Two charged anyons with statistics parameter 1/2 in a trap, between two solvable couplings

Two anyons in a plane gain the phase exp(iπα), α = 1/2, on exchange, and their wavefunction vanishes at contact. They have H = ½(p₁² + p₂² + r₁² + r₂²) + V in oscillator units, with V = 8.5/r at distance r. E is the lowest level with relative angular momentum α and an unexcited centre of mass.

Bounds are rounded outwards (lower ones down, upper ones up), and λ's fraction of the way between the solvable couplings is rounded down. Relative errors come from the printed numbers.

Write the state as f(r) times the free r^(1/2) exp(−r²/4). On f, H = 5/2 + K + V, and means ⟨…⟩ have the weight r² exp(−r²/2). Here Krᵏ = k rᵏ − k(k + 1) rᵏ⁻². With V = λ/r and ε = E − 5/2, f = Σcₖrᵏ needs k(k + 1)cₖ = λcₖ₋₁ + (k − 2 − ε)cₖ₋₂, with c₀ = 1.

To end at degree 4 the series needs ε = 4, and then c₁ = (1/2)λ, c₂ = −2/3 + (1/12)λ², c₃ = −(13/72)λ + (1/144)λ³, c₄ = 1/15 − (5/288)λ² + (1/2880)λ⁴ and c₅ = (89/10800)λ − (7/8640)λ³ + (1/86400)λ⁵. The largest zero of c₅, λ² = 35 + √513, λ ≈ 7.592727, gives the nodeless ground state f ≈ 1 + 3.796r + 4.137r² + 1.669r³ + 0.2198r⁴.

To end at degree 5 the series needs ε = 5, and then c₁ = (1/2)λ, c₂ = −5/6 + (1/12)λ², c₃ = −(17/72)λ + (1/144)λ³, c₄ = 1/8 − (7/288)λ² + (1/2880)λ⁴, c₅ = (43/2160)λ − (11/8640)λ³ + (1/86400)λ⁵ and c₆ = −1/336 + (191/181440)λ² − (1/25920)λ⁴ + (1/3628800)λ⁶. The largest zero of c₆, λ ≈ 10.21769, gives likewise f ≈ 1 + 5.109r + 7.867r² + 4.995r³ + 1.372r⁴ + 0.1343r⁵.

ε(λ) is concave, being a minimum of linear functions, and λ = 8.5 lies at least 0.34563 of the way from 7.592727 to 10.21769, so ε ≥ 4 + 0.34563 ≥ 4.345. The two exact states, used as trial states, give the tangents 4 + 0.907273 × 0.400432 ≤ 4.3634 and 5 − 1.71769 × 0.363788 ≤ 4.3752, whose slopes are their means of 1/r. The chord can be rescaled. Give the first problem 0.66 of the relative kinetic energy and 0.634 of the trap, and the second the rest. They use 7.592727(0.66³ × 0.634)^¼ + 10.21769(0.34³ × 0.366)^¼ ≈ 8.4997 of λ, so ε ≥ (11/2)√(0.66 × 0.634) + (13/2)√(0.34 × 0.366) − 3/2 ≥ 4.3507.

At λ = 8.5 itself, take ε = 4.34, the best from a scan, and stop at degree 5, working with exact coefficients and rounding only for display:
f ≈ 1 + 4.25r + 5.2975r² + 2.5695r³ + 0.47222r⁴ + 0.019026r⁵
(K + V − 4.34)f ≈ 0.001165r⁴ + 0.01256r⁵.
Both are positive, so Barta gives ε ≥ 4.34.
With 4.441 and degree 4:
f ≈ 1 + 4.25r + 5.2807r² + 2.5218r³ + 0.42725r⁴
(K + V − 4.441)f ≈ −0.002240r³ − 0.1884r⁴.
Their signs differ everywhere, so the mean energy is lower and ε ≤ 4.441.

⟨Krᵏ⟩ = 0 and ⟨r⟩ = μ = 2√(2/π) ≈ 1.595769 give ⟨r²⟩ = 3, ⟨r³⟩ = 4μ, ⟨r⁴⟩ = 15, ⟨r⁵⟩ = 24μ, ⟨r⁶⟩ = 105, ⟨r⁷⟩ = 192μ and ⟨r⁸⟩ = 945, and so on. So Barta's unrounded f has ⟨f²⟩ ≈ 4784.1, mean 4.34 + 0.01671555 and variance 8.221×10⁻⁵. The series ends at degree 6 with one change of sign at λ ≈ 8.144, where the second level is therefore at least 6, and it rises with λ, so Temple subtracts 8.221×10⁻⁵/(6 − 4.35671555).

Against the estimate ε ≈ 4.35666940 from 14 powers:
method | ε | relative error
chord | ≥ 4.345 | 0.27%
rescaled chord | ≥ 4.3507 | 0.14%
series of degree 5 | ≥ 4.34 | 0.38%
Temple | ≥ 4.3566655 | 9.0×10⁻⁵%
better tangent | ≤ 4.3634 | 0.15%
series of degree 4 | ≤ 4.441 | 1.9%
mean of Barta's f | ≤ 4.356716 | 0.0011%
Hence 6.8566655 ≤ E ≤ 6.856716.